Ising model on the Lieb lattice, with J₁, J₃, J₃′, J₃″ and J₄

The infinite Lieb lattice consists of the integer points (x, y) with no odd coordinate (type A) or one (type B), with metric R² = x² + y². Each site has a spin σ = ±1, and H = Σ J σᵢσⱼ, counting each pair once, with couplings labelled by symmetry class.

class | R² | example | pairs per site
1 | 1 | (0,0) to (1,0), A–B | 4/3
3 | 4 | (0,0) to (2,0), A–A | 2/3
3′ | 4 | (−1,0) to (1,0), B–B, a site at its midpoint | 2/3
3″ | 4 | (0,1) to (2,1), B–B, no site at its midpoint | 2/3
4 | 5 | (0,0) to (2,1), A–B | 8/3

Bound the ground-state energy per site, E₀, for (J₁, J₃, J₃′, J₃″, J₄) = (−3, −1, 1, 1, 1), (−20, −19, 10, −18, 13), (−8, 1, −1, 1, 1), (3, 1, −1, 1, −1) and (3, 3, −2, −3, −1).

With spatial averages C = ⟨σᵢσⱼ⟩, the energy per site is E = (4/3)J₁C₁ + (2/3)J₃C₃ + (2/3)J₃′C₃′ + (2/3)J₃″C₃″ + (8/3)J₄C₄. An inequality that holds in every state of a small cluster can be averaged over all the cluster's symmetry images. That makes it a linear constraint on these moments in any configuration, periodic or not. Below, a, b, c, … are the values on a cluster's sites, in order, and brackets give the classes of their pairs. Each step adds a constraint that the last optimum violates, and minimizes E again. The steps were picked from a wider search, with the final certificate known.

For (−3, −1, 1, 1, 1), E = −4C₁ − (2/3)C₃ + (2/3)C₃′ + (2/3)C₃″ + (8/3)C₄. Term by term, E ≥ −26/3 at the moments (C₁, C₃, C₃′, C₃″, C₄) = (1, 1, −1, −1, −1).
On the right triangle a (0,0), b (2,0), c (0,1) [ac in class 1; ab in 3; bc in 4], ⟨(b+c−a)²⟩ = 3 − 2C₁ − 2C₃ + 2C₄ ≥ 1, as the sum is odd, so L₁ = 1 − C₁ − C₃ + C₄ ≥ 0. It was −2 at the last optimum; now linear programming gives E ≥ −22/3 at (1, −1, −1, −1, −1).
On the straight row a (0,0), b (1,0), c (2,0) [ab, bc in 1; ac in 3], (a−b+c)² ≥ 1 gives L₂ = 1 − 2C₁ + C₃ ≥ 0. It was −2; now E ≥ −46/9 at (1/3, −1/3, −1, −1, −1).
On (−1,0), (1,0), (0,2) [ab in 3′; ac, bc in 4], (a+b+c)² ≥ 1 gives L₃ = 1 + C₃′ + 2C₄ ≥ 0. It was −2; now E ≥ −38/9 at (2/3, 1/3, −1, −1, 0).
On (0,0), (0,1), (2,1) [ab in 1; bc in 3″; ac in 4], (b+c−a)² ≥ 1 gives L₄ = 1 − C₁ + C₃″ − C₄ ≥ 0. It was −2/3; now E ≥ −4 at (1/2, 0, 0, −1, −1/2).
The certificate is E + 4 = (5/3)L₁ + L₂ + (2/3)L₃ + (1/3)L₄ + (1/3)(1 + C₃″), in which no term is negative. From above, a search of periodic cells suggests σ = −1 only at (0,0), (1,0), (2,0), (3,0), (0,1), (2,3), with periods (4,0), (0,4) (12-site 2×2 cell). Per cell 4 of 16, 4 of 8, 4 of 8, 8 of 8 and 24 of 32 pairs are antiparallel, which matches the optimum, so E₀ = −4.
Relative to the ordering energy (a uniformly random configuration’s energy minus this one’s), 4, the gap went 117%, 83%, 28%, 5.6%, 0, and dropping one constraint reopens it to 83% (L₁), 50% (L₂), 28% (L₃) or 5.6% (L₄). For general couplings the multipliers are (2J₄ − J₁ − J₃ − J₃′)/3 on L₁, (J₃ + 2J₄ − J₁ − J₃′)/3 on L₂, 2J₃′/3 on L₃, (3J₃′ − J₁ − J₃ − 6J₄)/3 on L₄ and (J₁ + J₃ − 3J₃′ + 2J₃″ + 6J₄)/3 on (1 + C₃″). Varying J₃ alone, the proof holds for −2 ≤ J₃ ≤ 0.

For (−20, −19, 10, −18, 13), E = −(80/3)C₁ − (38/3)C₃ + (20/3)C₃′ − 12C₃″ + (104/3)C₄. With L₁ to L₄, E ≥ −134/3 at (1/3, −1/3, 1, 1, −1).
On the sites of L₄, (a−b+c)² ≥ 1 gives L₅ = 1 − C₁ − C₃″ + C₄ ≥ 0. It was −4/3; now E ≥ −98/3 at (2/3, 1/3, −1, 1/3, 0).
On (−1,0), (0,0), (1,0) [ab, bc in 1; ac in 3′], (a−b+c)² ≥ 1 gives L₆ = 1 − 2C₁ + C₃′ ≥ 0. It was −4/3; now E ≥ −94/3 at (0, 1, −1, 1, 0).
The certificate is E + 94/3 = (38/3)L₁ + 5L₃ + 12L₅ + L₆ + (2/3)(1 + C₃′). Take σ = −1 only at (1,0), (0,1), (2,1), (1,2), with periods (4,0), (0,4) (12-site 2×2 cell). Per cell 8 of 16, 0 of 8, 8 of 8, 0 of 8 and 16 of 32 pairs are antiparallel, which matches the optimum, so E₀ = −94/3.
Relative to the ordering energy, 94/3, the gap went 43%, 4.3%, 0, and dropping one constraint reopens it to 77% (L₁), 32% (L₃), 43% (L₅) or 4.3% (L₆). The simpler choice of σ = −1 only where y ≡ 0, 1 mod 4 (6-site cell) has moments (1/2, 0, 0, 0, −1/2), so the certificate's nonzero term is 1 + C₃′ = 1, and it lies (2/3)·1 = 2/3 above the lower bound.

For (−8, 1, −1, 1, 1), E = −(32/3)C₁ + (2/3)C₃ − (2/3)C₃′ + (2/3)C₃″ + (8/3)C₄. With L₁ to L₆, E ≥ −8 at (1/2, 0, 1, −1, −1/2).
The certificate is E + 8 = 3L₁ + (11/3)L₂ + (1/3)L₄ + (2/3)(1 − C₃′) + (1/3)(1 + C₃″). Take σ = −1 only at (0,0), (1,0), (2,0), (3,0), (0,1), (0,3), with periods (4,0), (0,4) (12-site 2×2 cell). Per cell 4 of 16, 4 of 8, 0 of 8, 8 of 8 and 24 of 32 pairs are antiparallel, which matches the optimum, so E₀ = −8.
Relative to the ordering energy, 8, dropping one constraint reopens the gap to 75% (L₁), 92% (L₂) or 8.3% (L₄). In this structure (0,2) and (2,0) and their periodic copies can each change at no cost, and no two share a term, so the residual entropy is at least (1/6) ln 2 per site.

For (3, 1, −1, 1, −1), E = 4C₁ + (2/3)C₃ − (2/3)C₃′ + (2/3)C₃″ − (8/3)C₄. With L₁ to L₆, E ≥ −26/3 at (−1, −1, 1, −1, 1).
On (0,0), (2,0), (1,2) [ab in 3; ac, bc in 4], (a+b−c)² ≥ 1 gives L₇ = 1 + C₃ − 2C₄ ≥ 0. It was −2; now E ≥ −22/3 at (−1, 1, 1, −1, 1).
On the sites of L₁, (a−b+c)² ≥ 1 gives L₈ = 1 + C₁ − C₃ − C₄ ≥ 0. It was −2; now E ≥ −58/9 at (−1, −1/3, 1, −1, 1/3).
On the sites of L₂, (a+b+c)² ≥ 1 gives L₉ = 1 + 2C₁ + C₃ ≥ 0. It was −4/3; now E ≥ −14/3 at (−1/2, 0, 1, −1, 1/2).
The certificate is E + 14/3 = (2/3)L₇ + (4/3)L₈ + (4/3)L₉ + (2/3)(1 − C₃′) + (2/3)(1 + C₃″). Take σ = −1 only at (0,0), (2,0), (0,1), (1,2), (3,2), (0,3), with periods (4,0), (0,4) (12-site 2×2 cell). Per cell 12 of 16, 4 of 8, 0 of 8, 8 of 8 and 8 of 32 pairs are antiparallel, which matches the optimum, so E₀ = −14/3.
Relative to the ordering energy, 14/3, the gap went 86%, 57%, 38%, 0, and dropping one constraint reopens it to 9.5% (L₇), 57% (L₈) or 38% (L₉). For general couplings the multipliers are (J₃ − J₁ − 6J₄)/6 on L₇, (J₁ − J₃ − 2J₄)/3 on L₈, (3J₁ + J₃ + 2J₄)/6 on L₉, −2J₃′/3 on (1 − C₃′) and 2J₃″/3 on (1 + C₃″). Varying J₄ alone, the proof holds for −5 ≤ J₄ ≤ −1/3.

For (3, 3, −2, −3, −1), E = 4C₁ + 2C₃ − (4/3)C₃′ − 2C₃″ − (8/3)C₄. With L₁ to L₉, E ≥ −20/3 at (−1/2, 0, 1, 1, 1/2).
On the sites of L₄, (a+b−c)² ≥ 1 gives L₁₀ = 1 + C₁ − C₃″ − C₄ ≥ 0. It was −1; now E ≥ −16/3 at (0, −1, 1, 1, 0).
The certificate is E + 16/3 = (2/3)L₇ + (4/3)L₉ + (4/3)L₁₀ + (4/3)(1 − C₃′) + (2/3)(1 − C₃″). Take σ = +1 only where x + y ≡ 0 mod 4 (6-site √2×√2 cell). Per cell 4 of 8, 4 of 4, 0 of 4, 0 of 4 and 8 of 16 pairs are antiparallel, which matches the optimum, so E₀ = −16/3.
Relative to the ordering energy, 16/3, the gap went 25%, 0, and dropping one constraint reopens it to 13% (L₇), 38% (L₉) or 25% (L₁₀). As C₁ = −(1/4)L₇ + (1/4)L₉ + (1/2)L₁₀ − (1/2)(1 − C₃″), any configuration within ε of E₀ has −(3/4)ε ≤ C₁ ≤ (3/8)ε.

The searches whose results were kept took under 0.01 s, with candidate clusters and inequalities already listed.